Bounds on the spin states of a ligand-bridged chain of three spin-1 ions

The cluster has eight orbitals and 10 electrons, with model parameters in eV:
- ions A, B and C: orbitals d₁ and d₂ at ε = −6; U = 6, J = 1
- ligands L and M: orbital p at ε = 0; no interaction
Each atom has Σ εᵢnᵢ + U Σ nᵢ↑nᵢ↓, plus Kanamori's (U − 5J/2)nᵢnⱼ − 2J Sᵢ·Sⱼ + J(c†ᵢ↑c†ᵢ↓cⱼ↓cⱼ↑ + h.c.) for each pair of its orbitals. The hopping −t Σσ (c†ᵢσ cⱼσ + h.c.) has t = 1 for A(d₁)–L(p), B(d₁)–L(p), B(d₁)–M(p) and C(d₁)–M(p).

E(S) is this finite model's lowest energy with total spin S, measured from −27 eV, the rounded minimum without hopping. Which spin is lowest, and how much of the Hilbert space does a proof need?

Bounds are rounded outwards (lower ones down, upper ones up, after a tiny safety margin that can shift even round values). Unless stated otherwise, differences and percentages come from the printed numbers.

Write n(s) for an atom with n electrons and spin s. The atomic multiplets used below are
- A, B and C: 1(1/2) at −6; 2(1) at −9; 2(0) at −7; 3(1/2) at −5
- L and M: 0 for any filling

Sort the states of spin S into classes by the multiplet on each atom, merging classes that differ by a symmetry of the bond pattern. If a state's parts have lengths xₖ, then ⟨H⟩ ≥ Σ fₖxₖ² − 2Σ τₖₗxₖxₗ, where fₖ is class k's atomic energy and τₖₗ, for l < k, is the norm of the hopping between two classes. So this comparison matrix's lowest eigenvalue bounds E(S) from below. H also conserves the parity of the electron count in each of {A(d₁), L(p), B(d₁), M(p), C(d₁)}, A(d₂), B(d₂) and C(d₂), so each parity sector can have its own matrix, and E(S) is at least the least of their bounds. Numerically a lowest state lies in (odd, odd, odd, odd) for S = 1 and 3. There the matrix has 37 classes for S = 1 and six classes for S = 3, of which the table lists the main ones.

class | A L B M C | f | τ to earlier rows, S = 1 | τ to earlier rows, S = 3 | x² at the bound, S = 1 | true weight
1 | 2(1) 2(0) 2(1) 2(0) 2(1) | 0 | – | – | 0.675 | 0.790
2 | 2(1) 2(0) 2(0) 2(0) 2(1) | 2 | – | no such state | 0.034 | <10⁻⁵
3 | 2(1) 2(0) 2(1) 2(0) 2(0) | 2 | – | no such state | 0.021 | 0.00008
4 | 2(1) 2(0) 3(1/2) 1(1/2) 2(1) | 4 | 1.41 to 1, 1.41 to 2 | 1.41 to 1 | 0.111 | 0.088
5 | 3(1/2) 1(1/2) 2(1) 2(0) 2(1) | 4 | 1.41 to 1, 1.00 to 3 | 1.41 to 1 | 0.110 | 0.099
6 | 3(1/2) 2(0) 2(1) 1(1/2) 2(1) | 4 | – | – | 0.002 | 0.0005
7 | 2(1) 1(1/2) 3(1/2) 2(0) 2(0) | 6 | 1.00 to 3 | no such state | 0.002 | <10⁻⁵
8 | 2(1) 2(0) 3(1/2) 1(1/2) 2(0) | 6 | 1.00 to 3 | no such state | 0.002 | 0.0002
9 | 3(1/2) 1(1/2) 2(0) 2(0) 2(1) | 6 | 1.41 to 2 | no such state | 0.006 | 0.0002
10 | 2(1) 2(0) 3(1/2) 2(0) 1(1/2) | 7 | 1.22 to 4, 0.707 to 8 | no such state | 0.003 | 0.002
11 | 3(1/2) 2(0) 1(1/2) 2(0) 2(1) | 7 | 1.22 to 5, 1.22 to 6, 0.707 to 9 | no such state | 0.004 | 0.003
12 | 3(1/2) 0(0) 3(1/2) 2(0) 2(1) | 8 | 1.22 to 4, 1.22 to 5, 0.707 to 8, 0.707 to 9 | no such state | 0.010 | 0.007
13 | 3(1/2) 1(1/2) 2(1) 1(1/2) 3(1/2) | 8 | 1.41 to 5 | 1.41 to 5 | 0.004 | 0.003
14 | 3(1/2) 1(1/2) 3(1/2) 1(1/2) 2(1) | 8 | 1.00 to 4, 1.00 to 5, 1.00 to 6, 1.00 to 7, 1.00 to 9 | 1.00 to 4, 1.00 to 5, 1.00 to 6 | 0.010 | 0.006
the rest | … | … | … | … | 0.006 | 0.001

With their entries unrounded, the whole matrices' lowest eigenvalues are at least −1.144 and −0.882. Next, keep all states below a cut in f. Alone they give an upper bound. Keeping their coupling to the rest, whose own block is replaced by floors from its comparison matrix, gives a lower bound. For S = 1 the cuts keep 3, 9, 72, 495 and 1149 of 1512 states. The last row is a verified diagonalization, and the others took 30 s in all.

method | E(0) | E(1) | E(2) | E(3)
classes by charge alone | ≥ −1.904 | ≥ −1.904 | ≥ −1.710 | ≥ −0.896
classes by multiplet | ≥ −1.318 | ≥ −1.340 | ≥ −1.307 | ≥ −0.896
classes by multiplet and parity | ≥ −1.137 | ≥ −1.144 | ≥ −1.133 | ≥ −0.882
cut at 1 eV | [−1.137, 0.001] | [−1.144, 0.001] | [−1.133, 0.001] | [−0.882, 0.001]
cut at 3 eV | [−1.137, 0.001] | [−1.144, 0.001] | [−1.133, 0.001] | [−0.882, 0.001]
cut at 6 eV | [−1.107, −0.828] | [−1.144, −0.828] | [−1.041, −0.828] | [−0.882, −0.828]
cut at 10 eV | [−0.955, −0.947] | [−0.973, −0.963] | [−0.938, −0.932] | [−0.882, −0.881]
cut at 16 eV | [−0.955, −0.954] | [−0.972, −0.971] | [−0.938, −0.937] | [−0.882, −0.881]
all states | [−0.9541, −0.9540] | [−0.9715, −0.9714] | [−0.9378, −0.9377] | [−0.8819, −0.8818]

For S = 1 the multiplet bound in the sector shown misses the last row's upper end by 0.1726 eV, or 18% of |E(1)|, which measures the gain from hopping. Making the true state's couplings between classes all negative accounts for <0.1% of the unrounded slack; that part is interference around loops of classes. The ground state is a triplet, and the singlet is 17.3 to 17.5 meV higher. Given its upper bound, the rows down to the cut at 10 eV already exclude the other spins shown.

With every hopping scaled, the bound by multiplet and parity and a numerical eigenvector give these brackets.

factor | E(0) | E(1) | E(2) | E(3) | width/|E(1)|
0.25 | [−0.06320, −0.06227] | [−0.06320, −0.06237] | [−0.0632, −0.0621] | [−0.06191, −0.06190] | 1.3%
0.5 | [−0.261, −0.246] | [−0.261, −0.248] | [−0.261, −0.245] | [−0.24101, −0.24100] | 5.2%
1.5 | [−2.680, −2.059] | [−2.739, −2.120] | [−2.636, −2.015] | [−1.77872, −1.77871] | 29%
2 | [−4.707, −3.500] | [−4.858, −3.621] | [−4.550, −3.455] | [−2.82843, −2.82842] | 34%